Choosing N-representability conditions beyond P, Q and G: 6 electrons in 6 orbitals of acrolein with its C2–H7 bond stretched to 2.50 Å

Acrolein (C₃H₄O, SMILES C=CC=O, with its heavy atoms numbered from the left), with its C2–H7 bond stretched from 1.08 to 2.50 Å. Bond lengths in Å: C1–C2 1.33; C2–C3 1.46. We keep 6 electrons in 6 localized RHF/6-31G* orbitals, and freeze the other 24. Filled in the mean field: 1 = σ(C2–C3), 2 = σ(C2–H7), 3 = π(C1–C2). Empty: 4 = σ*(C2–H7), 5 = π*(C1–C2), 6 = σ*(C2–C3).

H = Σ h_pq E_pq + ½ Σ (pq|rs)(E_pq E_rs − δ_qr E_ps), where E_pq = a_p†a_q + b_p†b_q, and a and b annihilate up and down electrons. Our bounds are for this finite model, defined by these rounded integrals, with h_pq = h_qp, (pq|rs) = (qp|rs) = (rs|pq) and all others zero. Repulsion integrals under 10 were replaced by their mean field. All energies are in millihartree.
h11 = −2961, h22 = −1938, h33 = −2213, h44 = −1942, h55 = −1903, h66 = −1823, h12 = −36, h14 = −1, h16 = −224, h24 = −477, h26 = −57, h35 = 354, h46 = 4
(11|11) = 734, (11|22) = 313, (11|33) = 394, (11|44) = 363, (11|55) = 396, (11|66) = 654, (22|22) = 415, (22|33) = 280, (22|44) = 430, (22|55) = 286, (22|66) = 303, (33|33) = 449, (33|44) = 321, (33|55) = 460, (33|66) = 380, (44|44) = 476, (44|55) = 332, (44|66) = 353, (55|55) = 501, (55|66) = 383, (66|66) = 639
(12|12) = 19, (13|13) = 27, (14|14) = 23, (15|15) = 27, (16|16) = 146, (24|24) = 175, (25|25) = 11, (26|26) = 15, (34|34) = 10, (35|35) = 133, (36|36) = 14, (45|45) = 13, (46|46) = 22, (56|56) = 19
(11|12) = −16, (11|14) = −29, (11|16) = 11, (11|24) = 137, (11|26) = 40, (11|35) = −120, (11|46) = −14, (22|12) = 22, (22|14) = 22, (22|16) = 49, (22|35) = −62, (33|16) = 64, (33|24) = 111, (33|35) = −14, (33|46) = −31, (44|12) = 21, (44|14) = 18, (44|16) = 72, (44|24) = 20, (44|26) = −10, (44|35) = −78, (55|16) = 78, (55|24) = 118, (55|46) = −29, (66|12) = −16, (66|14) = −25, (66|16) = −10, (66|24) = 130, (66|26) = 35, (66|35) = −108, (66|46) = −16
(12|14) = 19, (12|16) = 23, (12|24) = 14, (12|35) = −10, (12|46) = 10, (13|15) = −26, (13|36) = 13, (13|56) = −19, (14|46) = 16, (15|25) = 10, (15|36) = −15, (15|56) = 21, (16|24) = 42, (16|26) = −15, (16|35) = −38, (16|46) = −17, (23|45) = −10, (24|26) = 13, (24|35) = −44, (24|46) = −21, (25|45) = 11, (26|46) = 12, (34|45) = −10, (36|56) = −15

How cheaply can we bound the energy E of the lowest singlet to within 0.2? The variational 2-RDM (two-electron reduced density matrix) lower bound, or bootstrap, is a semidefinite program. Its unknowns are the one- and two-body moments (expectation values), and it minimizes ⟨H⟩ under conditions that the true state meets. The moments that it finds, the minimizer, need not be those of any state. They can be taken real, and averaged over spin rotations and the changes of orbitals' signs that leave H unchanged. We start with the sum rules ⟨N⟩ = 6, ⟨E_pq N⟩ = 6⟨E_pq⟩ and ⟨S²⟩ = 0, and with ⟨O†O⟩ ≥ 0 for every O that removes two electrons (the P condition), adds two (Q) or moves one (G). At each step we try further conditions, going on to larger ones, up to a limit, if none gains much. We shortlist them by their results, and from that list keep the cheapest that meets the target, or else the cheapest that gains at least half as much as the best.

For orbital 1, say, α1 = a1†a1, β1 = b1†b1, α1′ = 1 − α1, n1 = E11, m1 = 2 − n1, S1 is its spin, and z1, s1 and d1 project on zero, single and double occupation. A configuration lists the number of electrons in each orbital. The upper bound comes from a trial state, here the lowest singlet eigenvector, at −8883.477. Its main configurations, with their weights rounded down, are 222000 82.9%, 202200 12.3%, 220020 2.7%, 200220 0.44%, 022002 0.38%, 211110 0.32%. Numbers are computed in floating point unless they are called proved. Proved bounds are rounded outwards. Unproved energies and gains can be off by 1 in their last digit, as we round them so that they add up. Working uses the printed numbers, an expectation value given without working uses the unrounded moments, and a 0 may be a small number rounded.

Step 1. P, Q and G give −8888.642, which leaves a gap of 5.165. We show a few of the moments, rounded, in units of 10⁻⁴. We mostly pick ones that differ a lot from the trial state's, or that a test below depends on.
moment | meaning | trial state | minimizer
d5 | π*(C1–C2) doubly occupied | 323 | 369
m3 | holes in π(C1–C2) | 694 | 777
m1n5 | holes in σ(C2–C3) times electrons in π*(C1–C2) | 32 | 111
m2n4 | holes in σ(C2–H7) times electrons in σ*(C2–H7) | 5257 | 5328
m2n6 | holes in σ(C2–H7) times electrons in σ*(C2–C3) | 114 | 133
E23E54 | electrons from π(C1–C2) to σ(C2–H7) and from σ*(C2–H7) to π*(C1–C2) | 534 | 935
E42E53 | electrons from σ(C2–H7) to σ*(C2–H7) and from π(C1–C2) to π*(C1–C2) | 966 | 1380
Against the trial state, the minimizer changes the terms of H that move no electrons by +6.08. Among the others, it saves most on moving two electrons from σ(C2–H7) and π(C1–C2) to σ*(C2–H7) and π*(C1–C2) (−3.64), then a pair from σ(C2–C3) to σ*(C2–C3) (−2.18), then a pair from π(C1–C2) to π*(C1–C2) (−1.75).

To find the numbered tests, we scan thousands of simple inequalities at the minimizer, and pick a few that it breaks, favouring short ones with a large estimated gain. For contrast, we sometimes add one that it meets.

(1) X = α4 + α6 − α2′ takes integer values, so X(X − 1) ≥ 0.
⟨½X(X − 1)⟩ = ⟨α2′ − α2′α4 − α2′α6 + α4α6⟩ = 1357 − 1340 − 32 + 9 = −6, which is impossible. The trial state gives 4. Mixing in 6/10 ≈ 60% of the trial state would repair it, so alone it can close at most that much of the gap.

Erdahl's T2 condition is ⟨O†O + OO†⟩ ≥ 0 for any sum O of products of a creator followed by two annihilators. The three-body terms cancel.
(2) This tests the amplitude for moving two electrons from π(C1–C2) and σ*(C2–H7) to σ(C2–H7) and π*(C1–C2) with the T2 operators u = b5†b4a5, v = b3†b2a5 and w = a3†a2a5, writing (u,v) for ⟨u†v + vu†⟩.
(u,u) = ⟨β4α5β5′ + β4′α5′β5⟩ = ⟨β5 + β4α5 − β4β5 − α5β5⟩ = 386 + 85 − 77 − 369 = 25
(v,v) = ⟨β2β3′α5 + β2′β3α5′⟩ = ⟨β2′ − β2′β3′ − β2′α5 + β3′α5⟩ = 1357 − 64 − 86 + 367 = 1574
(w,w) = ⟨α2α3′α5 + α2′α3α5′⟩ = ⟨α2′ − α2′α3′ − α2′α5 + α3′α5⟩ = 1357 − 64 − 75 + 384 = 1602
(u,v) = ⟨b2†b5†b4b3⟩ = 282
(u,w) = ⟨a2†b5†b4a3⟩ = 186
(v,w) = ⟨a2†b3†b2a3⟩ = 18
For O = 11u − 2v − w, (O,O) = 121(25) + 4(1574) + 1602 − 44(282) − 22(186) + 4(18) = −5505, which is impossible. The trial state gives 2572. So alone it can close at most 5505/8077 ≈ 68% of the gap.

T1 is like T2, but for products of three annihilators. Three sets in braces give the orbitals for each of O's three factors. Doublet or quartet limits O to that spin. We can ask that a few orbitals have a positive reduced density matrix, with only the electron numbers and spins that the other orbitals can complete. Its higher moments are new unknowns, shared with any other condition on those orbitals.
A condition's cost is its number of Lagrange multipliers: one for an equation or inequality, and r(r + 1)/2 for each spin block with r rows, which makes 2034 for P, Q and G. Its least eigenvalue is that of its matrix at the current minimizer, in the moments' units, with a row for each distinct product of operators. Its gain is the rise in the bound when we add it and solve again. A density matrix has a row for each allowed state. Higher moments are chosen to make the least eigenvalue as large as possible, even where kept conditions share them.
To search for good orbitals for a type of condition, we estimate the gains of many choices, solve with up to three of the most promising, and list the best. Other candidates may just take the orbitals of a numbered test. In all we solve with 10 conditions, and list 7.
condition | cost | least eigenvalue | gain
(2) alone | 1 | – | 0.370
(1) alone | 1 | – | 0.046
density matrix of {1,4} | 15 | −2.8 | 0.024
T1 on {5}{2,3,4}{2,3,5} | 72 | −44 | 0.706
quartet T1 | 210 | −15 | 0.199
density matrices of {2,3,5} and {3,4,5} | 210 | −2.0 | 0.335
doublet T1 on {2,3}{4,5}{3,4,5,6} | 253 | −57 | 1.016
We keep T1 on {5}{2,3,4}{2,3,5}, and the gap falls to 4.459.

Step 2.
moment | meaning | trial state | minimizer
z1 | σ(C2–C3) empty | 49 | 69
z3 | π(C1–C2) empty | 322 | 350
m1n5 | holes in σ(C2–C3) times electrons in π*(C1–C2) | 32 | 134
n5n6 | electrons in π*(C1–C2) times electrons in σ*(C2–C3) | 27 | 112
E42E53 | electrons from σ(C2–H7) to σ*(C2–H7) and from π(C1–C2) to π*(C1–C2) | 966 | 1402

(3) The spin of σ*(C2–H7) can couple to π(C1–C2) only while that holds one electron, and S3·S4 is −¾ in a singlet and ¼ in a triplet. So S3·S4 ≤ ¼ s3.
⟨¼ s3 − S3·S4⟩ = ¼(55) − 18 = −4.25, which is impossible. The trial state gives 4.3.

(4) This tests the amplitude for moving two electrons from σ(C2–C3) and π*(C1–C2) to π(C1–C2) and σ*(C2–C3) with the T2 operators u = b1†a1a6, v = b2†a3a5 and w = b3†a1a5.
(u,u) = ⟨α1β1′α6 + α1′β1α6′⟩ = ⟨α1′ − α1′β1′ − α1′α6 + β1′α6⟩ = 77 − 69 − 72 + 65 = 1
(v,v) = ⟨β2′α3α5 + β2α3′α5′⟩ = ⟨α3′ − β2′α3′ + β2′α5 − α3′α5⟩ = 378 − 52 + 53 − 371 = 8
(w,w) = ⟨α1β3′α5 + α1′β3α5′⟩ = ⟨α1′ − α1′β3′ − α1′α5 + β3′α5⟩ = 77 − 27 − 30 + 351 = 371
(u,v) = 0
(u,w) = ⟨−a6†b3†b1a5⟩ = −64
(v,w) = ⟨−a3†b3†b2a1⟩ = −39
For O = 6u + 2v + w, (O,O) = 36(1) + 4(8) + 371 + 24(0) + 12(−64) + 4(−39) = −485, which is impossible. The trial state gives 162. So alone it can close at most 485/647 ≈ 75% of the gap.

Braces limit O to some orbitals.
We solve with 32 conditions, and list 12. From a long list like this one we also drop some at random, but never the best of all.
condition | cost | least eigenvalue | gain
(4) alone | 1 | – | 0.336
density matrix of {3,4} | 15 | −1.9 | 0.015
density matrix of {1,5} | 15 | −2.9 | 0.018
T2 on {3,5}†{2}{2,4,6} | 65 | −26 | 0.152
density matrix of {2,3,5} | 105 | −1.2 | 0.101
T1 on {3,5}{1,4,6}{1,4,6} | 192 | −24 | 0.670
quartet T1 | 210 | −15 | 0.192
T1 on {1,2,4,6} | 220 | −18 | 0.492
doublet T1 on {2,3}{2,5}{1,3,4,5} | 253 | −33 | 0.417
density matrix of {1,2,4,6} | 860 | −0.72 | 1.004
T1 on {1,3,4,5,6} | 875 | −24 | 1.401
doublet T1 on {1,3,5}{4,5,6}{1,2,3,4,6} | 1431 | −39 | 2.239
We keep T1 on {1,3,4,5,6}, and the gap falls to 3.058.

Step 3.
moment | meaning | trial state | minimizer
z2 | σ(C2–H7) empty | 1319 | 1347
m1n5 | holes in σ(C2–C3) times electrons in π*(C1–C2) | 32 | 104
n5n6 | electrons in π*(C1–C2) times electrons in σ*(C2–C3) | 27 | 99
E42E53 | electrons from σ(C2–H7) to σ*(C2–H7) and from π(C1–C2) to π*(C1–C2) | 966 | 1382
E53E24 | electrons from π(C1–C2) to π*(C1–C2) and from σ*(C2–H7) to σ(C2–H7) | −520 | −743

(5) This tests the amplitude for moving two electrons from π(C1–C2) and σ*(C2–H7) to σ(C2–H7) and π*(C1–C2) with the T2 operators u = b2†a2a3, v = b2†a2a5, w = b3†a1a2 and x = b4†a2a5.
(u,u) = ⟨α2β2′α3 + α2′β2α3′⟩ = ⟨β2′ − α2′β2′ + α2′α3′ − β2′α3′⟩ = 2
(v,v) = ⟨α2β2′α5 + α2′β2α5′⟩ = ⟨α2′ − α2′β2′ − α2′α5 + β2′α5⟩ = 32
(w,w) = ⟨α1α2β3′ + α1′α2′β3⟩ = ⟨β3′ + α1′α2′ − α1′β3′ − α2′β3′⟩ = 316
(x,x) = ⟨α2β4′α5 + α2′β4α5′⟩ = ⟨α5 + α2′β4 − α2′α5 − β4α5⟩ = 1602
(u,v) = ⟨−a5†a3α2′ + a5†a3β2′⟩ = 14
(u,w) = ⟨a3†b3†b2a1⟩ = 41
(u,x) = ⟨−a5†b2†b4a3⟩ = 114
(v,w) = ⟨a5†b3†b2a1⟩ = 2
(v,x) = ⟨b4†b2α2′ − b4†b2α5⟩ = −64
(w,x) = ⟨a5†b3†b4a1⟩ = 1
For O = 14u − 5v − 2w − x, (O,O) = 196(2) + 25(32) + 4(316) + 1602 − 140(14) − 56(41) − 28(114) + 20(2) + 10(−64) + 4(1) = −3986, which is impossible. The trial state gives 1972.

(6) The spin of σ(C2–H7) can't pair fully with π(C1–C2) and σ*(C2–H7) at once. They have spin j ≤ 1, and its product with a spin ½ is at least −(j + 1)/2. So S2·(S3 + S4) ≥ −s2.
⟨s2 + S2·S3 + S2·S4⟩ = 41 + (−28) + (−25) = −12, which is impossible. The trial state gives 7.3.

(7) Let T = S1 + S2 + S3, the spin of σ(C2–C3), σ(C2–H7) and π(C1–C2), and X = s3 − s1 − s2. If just 3 is singly occupied, X = 1 and a spin is left over, so T² ≥ ¾. Otherwise X ≤ 0. So T² ≥ ¾X.
⟨T² − ¾X⟩ = ⟨(3/2) s1 + (3/2) s2 + 2 S1·S2 + 2 S1·S3 + 2 S2·S3⟩ = (3/2)(25) + (3/2)(41) + 2(2) + 2(−17) + 2(−28) = 13, so it holds. The trial state gives 58.

We solve with 15 conditions, and list 11.
condition | cost | least eigenvalue | gain
(5) with any coefficients | 10 | −18 | 0.223
(6) for every choice of orbitals | 60 | – | 0.080
density matrix of {2,3,4} | 105 | −0.46 | 0.129
density matrix of {1,2,3} | 105 | −1.4 | 0.082
quartet T1 | 210 | −5.0 | 0.060
T2 on {2,3,4}†{2}{1,3,5} | 216 | −35 | 0.269
density matrices of {1,2,5}, {2,3,4} and {2,3,5} | 315 | −1.9 | 0.268
T2 on {1,2,3,5}†{2,5}{2,3,4} | 1200 | −37 | 0.508
doublet T1 on {1,2,4,5}{1,2,4,5}{2,3,4,5,6} | 1378 | −33 | 1.321
doublet T1 on {1,3,5}{4,5,6}{1,2,3,4,6} | 1431 | −36 | 1.068
T1 on {1,2,4,5}{1,2,4,5}{2,3,4,5,6} | 1514 | −33 | 1.330
We keep doublet T1 on {1,2,4,5}{1,2,4,5}{2,3,4,5,6}, and the gap falls to 1.737.

Step 4.
moment | meaning | trial state | minimizer
m2m3 | holes in σ(C2–H7) times holes in π(C1–C2) | 225 | 87
m2n5 | holes in σ(C2–H7) times electrons in π*(C1–C2) | 229 | 91
n4n5 | electrons in σ*(C2–H7) times electrons in π*(C1–C2) | 224 | 80
E42E53 | electrons from σ(C2–H7) to σ*(C2–H7) and from π(C1–C2) to π*(C1–C2) | 966 | 1117
E61E42 | electrons from σ(C2–C3) to σ*(C2–C3) and from σ(C2–H7) to σ*(C2–H7) | −557 | −680
Against the trial state, the minimizer changes the terms of H that move no electrons by +2.39. Among the others, it saves most on moving two electrons from σ(C2–H7) and π(C1–C2) to σ*(C2–H7) and π*(C1–C2) (−1.33), then two electrons from σ(C2–C3) and σ(C2–H7) to σ*(C2–H7) and σ*(C2–C3) (−1.03), then a pair from π(C1–C2) to π*(C1–C2) (−0.57).

We solve with 14 conditions, and list 8.
condition | cost | least eigenvalue | gain
density matrices of {1,2,3}, {1,2,4}, {1,2,5} and {1,2,6} | 420 | −0.29 | 0.033
density matrix of {1,2,4,6} | 860 | −0.22 | 0.226
doublet T1 on {1,3,6}{4,5,6}{1,2,3,4,5} | 1431 | −4.6 | 0.121
T1 on {1,2,5}{3,5,6}{1,3,4,5,6} | 1446 | −4.2 | 0.094
T1 on {1,2,4,5}{1,2,4,5}{2,3,4,5,6} | 1514 | −1.1 | 0.009
density matrices of {1,2,4,6} and {2,3,4,5} | 1720 | −0.36 | 0.474
all of T1 | 2695 | −7.3 | 0.378
T2 on {1,2,3,4}†{2,3,4}{1,2,4,5} | 3906 | −14 | 0.123
The last addition has cut the gain of T1 on {1,2,4,5}{1,2,4,5}{2,3,4,5,6} from 1.330 to 0.009. We keep the density matrices of {1,2,4,6} and {2,3,4,5}, and the gap falls to 1.263.

Step 5.
moment | meaning | trial state | minimizer
m3n6 | holes in π(C1–C2) times electrons in σ*(C2–C3) | 28 | 58
n4n5 | electrons in σ*(C2–H7) times electrons in π*(C1–C2) | 224 | 178
n5n6 | electrons in π*(C1–C2) times electrons in σ*(C2–C3) | 27 | 60
E42E53 | electrons from σ(C2–H7) to σ*(C2–H7) and from π(C1–C2) to π*(C1–C2) | 966 | 1066
E61E42 | electrons from σ(C2–C3) to σ*(C2–C3) and from σ(C2–H7) to σ*(C2–H7) | −557 | −710

T2′ extends T2 by letting each of its two squares add its own single annihilators, on any of the same orbitals, to O.
We solve with 8 conditions, and list 7.
condition | cost | least eigenvalue | gain
density matrices of {1,2,3}, {1,2,5}, {1,3,4} and {1,3,5} | 420 | −0.12 | 0.017
all of T1 | 2695 | −5.2 | 0.225
T2 on {1,2,3,4,5}†{4,5}{1,2,3,4,5} | 3870 | −0.79 | 0.002
T2′ on {1,2,4,5}†{2,4,5}{1,2,3,4,5,6} | 8436 | −13 | 0.215
T2′ on {1,2,3,4,5} | 10455 | −11 | 0.261
T2 on {1,2,3,4,5,6}†{1,4,5}{2,3,4,5,6} | 14874 | −16 | 0.541
T2′ on {1,2,3,4,5}†{1,2,4,5}{1,2,3,4,5,6} | 17363 | −23 | 0.726
We keep T2 on {1,2,3,4,5,6}†{1,4,5}{2,3,4,5,6}, and the gap falls to 0.722.

We stop here, as the conditions have grown too costly.

These five additions cost 18919, and fall short of the target. Leaving out each addition in turn would lose 0.000, 0.057, 0.025, 0.150 and 0.541. For comparison, P, Q and G would leave 1.359 with all of T1 at a cost of 2695, or 0.215 with all of T2′ at a cost of 30201.

For the conditions that we kept, the Lagrange multipliers write H as a constant plus terms with nonnegative expectation values (a sum-of-squares certificate, too long to print). Rounding them and the trial state, checking in exact arithmetic and rounding the result outwards proves −8884.199 ≤ E ≤ −8883.476.
Evaluating the certificate in the trial state shows where the remaining gap is, rounded so as to add up: 0.010 in P, 0.038 in Q, 0.227 in G, 0.062 in T1 on {1,3,4,5,6}, 0.036 in doublet T1 on {1,2,4,5}{1,2,4,5}{2,3,4,5,6}, 0.110 in the density matrices of {1,2,4,6} and {2,3,4,5} and 0.239 in T2 on {1,2,3,4,5,6}†{1,4,5}{2,3,4,5,6}. The other condition has under 0.001.